Order of two Bloch levels at k = (0, 0, 1/2) in a base-centred monoclinic lattice with space group C2

A particle in the infinite continuum has H = −∇² + V, with

V = −0.3 C₁ − 0.2 C₂ − 0.2 C₃
C₁ = cos x cos y
C₂ = cos z
C₃ = sin 2y

The coordinates are the phases bᵢ·r of the conventional cell's reciprocal basis, so ∇² = ∂x² + 0.5∂x∂z + 0.75∂y² + 2∂z², with energies in units of ħ²b₁²/2m. Reciprocal vectors G = (h, j, l) have integer entries with h + j even, and |G|² = h² + 0.5hl + 0.75j² + 2l².

At Bloch vector k = (0, 0, 1/2), sector A is odd under (x, y, z) → (−x, y, −z). Sector B is even under (−x, y, −z). Bound their lowest levels, E_A and E_B, and Δ = E_B − E_A.

Bounds are rounded outwards (lower ones down, upper ones up). Percentages, and bounds on Δ for this V, come from the printed numbers.

Term by term V ≥ −(0.3×1 + 0.2×1 + 0.2×1) = −0.7, and subdividing the cell proves V ≥ v = −0.635.

Sector A has symmetrized waves of kinetic energy 0.5, 2, 2, …, of which eleven are needed.

function | kinetic energy t | mean square
f₁ = sin(z/2) | 0.5 | 1/2
f₂ = sin(x − z/2) sin y | 2 | 1/4
f₃ = sin(x − z/2) cos y | 2 | 1/4
f₄ = sin(x + z/2) cos y | 2.5 | 1/4
f₅ = sin 2y sin(z/2) | 3.5 | 1/4
f₆ = cos 2y sin(z/2) | 3.5 | 1/4
f₇ = sin(2x − z/2) | 4 | 1/2
f₈ = sin(3z/2) | 4.5 | 1/2
f₉ = sin(x − 3z/2) cos y | 5.5 | 1/4
f₁₀ = sin(2x − z/2) cos 2y | 7 | 1/4
f₁₁ = sin(x − z/2) sin 3y | 8 | 1/4

C₁f₁ = −(1/2) f₃ + (1/2) f₄
C₂f₁ = −(1/2) f₁ + (1/2) f₈
C₃f₁ = f₅
Vf₁ = 0.1 f₁ + 0.15 f₃ − 0.15 f₄ − 0.2 f₅ − 0.1 f₈
C₁f₃ = −(1/4) f₁ − (1/4) f₆ + (1/4) f₇ + (1/4) f₁₀
C₂f₃ = (1/2) f₄ + (1/2) f₉
C₃f₃ = (1/2) f₂ + (1/2) f₁₁
Vf₃ = 0.075 f₁ − 0.1 f₂ − 0.1 f₄ + 0.075 f₆ − 0.075 f₇ − 0.1 f₉ − 0.075 f₁₀ − 0.1 f₁₁

So f₁ has energy θ = 0.5 + 0.1 = 0.6, and squared couplings (after normalization) w₃ = 0.15²/2 = 0.01125, w₄ = 0.15²/2 = 0.01125, w₅ = 0.2²/2 = 0.02 and w₈ = 0.1² = 0.01. Orthogonal to f₁ and f₃, H ≥ t + v ≥ 2 − 0.635 = 1.365. So E = 0.5726 is a lower bound if the Schur complement of H − E on f₁ and f₃ is nonnegative. Each other function lowers that by at most the product of its couplings over t + v − E, which leaves 1/2 × [[a, b], [b, c]], with
a = 0.0274 − 0.01125/1.2924 − 0.02/2.2924 − 0.01/3.2924 ≥ 0.00693
c = 0.7137 − 0.005/0.7924 − 0.005/1.2924 − 0.0028125/2.2924 − 0.005625/2.7924 − 0.005/4.2924 − 0.0028125/5.7924 − 0.005/6.7924 ≥ 0.69789
|b| = |0.075 − 0.0075/1.2924| ≤ 0.0692
As a > 0 and ac ≥ b², E_A ≥ 0.5726. From above, f₁ + u f₃ has energy (0.6 + 0.15 u + u²)/(1 + 0.5 u²), and u = −0.11 gives E_A ≤ 0.5921.

Sector B starts at t = 0.5, 2, 2, …, of which eleven are needed.

function | t | mean square
g₁ = cos(z/2) | 0.5 | 1/2
g₂ = cos(x − z/2) cos y | 2 | 1/4
g₃ = cos(x − z/2) sin y | 2 | 1/4
g₄ = cos(x + z/2) cos y | 2.5 | 1/4
g₅ = cos 2y cos(z/2) | 3.5 | 1/4
g₆ = sin 2y cos(z/2) | 3.5 | 1/4
g₇ = cos(2x − z/2) | 4 | 1/2
g₈ = cos(3z/2) | 4.5 | 1/2
g₉ = cos(x − 3z/2) cos y | 5.5 | 1/4
g₁₀ = cos(2x − z/2) cos 2y | 7 | 1/4
g₁₁ = cos(x − z/2) sin 3y | 8 | 1/4

C₁g₁ = (1/2) g₂ + (1/2) g₄
C₂g₁ = (1/2) g₁ + (1/2) g₈
C₃g₁ = g₆
Vg₁ = −0.1 g₁ − 0.15 g₂ − 0.15 g₄ − 0.2 g₆ − 0.1 g₈
C₁g₂ = (1/4) g₁ + (1/4) g₅ + (1/4) g₇ + (1/4) g₁₀
C₂g₂ = (1/2) g₄ + (1/2) g₉
C₃g₂ = (1/2) g₃ + (1/2) g₁₁
Vg₂ = −0.075 g₁ − 0.1 g₃ − 0.1 g₄ − 0.075 g₅ − 0.075 g₇ − 0.1 g₉ − 0.075 g₁₀ − 0.1 g₁₁

Here θ = 0.5 − 0.1 = 0.4, and w₂ = 0.15²/2 = 0.01125, w₄ = 0.15²/2 = 0.01125, w₆ = 0.2²/2 = 0.02 and w₈ = 0.1² = 0.01. Keeping g₁ and g₂, with E = 0.3735 below 2 − 0.635:
a = 0.0265 − 0.01125/1.4915 − 0.02/2.4915 − 0.01/3.4915 ≥ 0.00806
c = 0.81325 − 0.005/0.9915 − 0.005/1.4915 − 0.0028125/2.4915 − 0.005625/2.9915 − 0.005/4.4915 − 0.0028125/5.9915 − 0.005/6.9915 ≥ 0.79954
|b| = |−0.075 − 0.0075/1.4915| ≤ 0.08003
As a > 0 and ac ≥ b², E_B ≥ 0.3735. From above, g₁ + u g₂ has energy (0.4 − 0.15 u + u²)/(1 + 0.5 u²), and u = 0.093 gives E_B ≤ 0.3930.

So far −0.2186 ≤ Δ ≤ −0.1796, which already puts B lower. Now let P project on a sector's n functions of least kinetic energy, listed above or not. Ritz's upper bound ignores the rest. Schur's lower bound keeps the couplings to them, but lowers V to −0.635 among them. Aronszajn's lowers W = V + 0.635 ≥ 0 to WP(PWP)⁻¹PW, and also bounds the second level, which Temple's inequality needs.

sector | n | Ritz (upper) | Schur | Aronszajn | Temple | (upper − best lower)/splitting | time
A | 1 | 0.600 | 0.565 | 0.567 | 0.531 | 17% | 4 ms
A | 3 | 0.592 | 0.572 | 0.573 | 0.558 | 9.5% | 4 ms
A | 7 | 0.5803 | 0.5771 | 0.5771 | 0.5722 | 1.6% | 4 ms
A | 17 | 0.577649 | 0.577605 | 0.577606 | 0.577415 | 0.022% | 5 ms
A | 39 | 0.57760949 | 0.57760946 | 0.57760946 | 0.57760921 | 1.5×10⁻⁵% | 7 ms
B | 1 | 0.400 | 0.370 | 0.371 | 0.345 | 15% | 4 ms
B | 3 | 0.393 | 0.373 | 0.374 | 0.362 | 9.5% | 4 ms
B | 7 | 0.3803 | 0.3773 | 0.3773 | 0.3733 | 1.5% | 4 ms
B | 17 | 0.377838 | 0.377796 | 0.377796 | 0.377637 | 0.021% | 5 ms
B | 39 | 0.37779905 | 0.37779902 | 0.37779902 | 0.37779882 | 1.5×10⁻⁵% | 7 ms

Hence −0.19981047 ≤ Δ ≤ −0.19981041, and B is lower. Among all the levels at this k (uncertified), E_A is band 2 and E_B is band 1.

First-order perturbation theory gives Δ = −0.2. Second order gives 0.6 − 0.01125/1.5 − 0.01125/2 − 0.02/3 − 0.01/4 ≈ 0.5777083 for A, which is provably too high, by about 0.049% of |Δ|. For B it gives 0.4 − 0.01125/1.5 − 0.01125/2 − 0.02/3 − 0.01/4 ≈ 0.3777083, which is provably too low, by about 0.045% of |Δ|.

By Hellmann–Feynman, ⟨C⟩ is a level's slope in that term's amplitude. The means in the converged states are uncertified, and the last column is proved.

term | mean in f₁ | in state A | in g₁ | in state B | Δ without the term
C₁ | 0 | 0.09 | 0 | 0.09 | [−0.200, −0.199]
C₂ | −1/2 | −0.47 | 1/2 | 0.52 | [−0.000001, 0.000001]
C₃ | 0 | 0.07 | 0 | 0.07 | [−0.200, −0.199]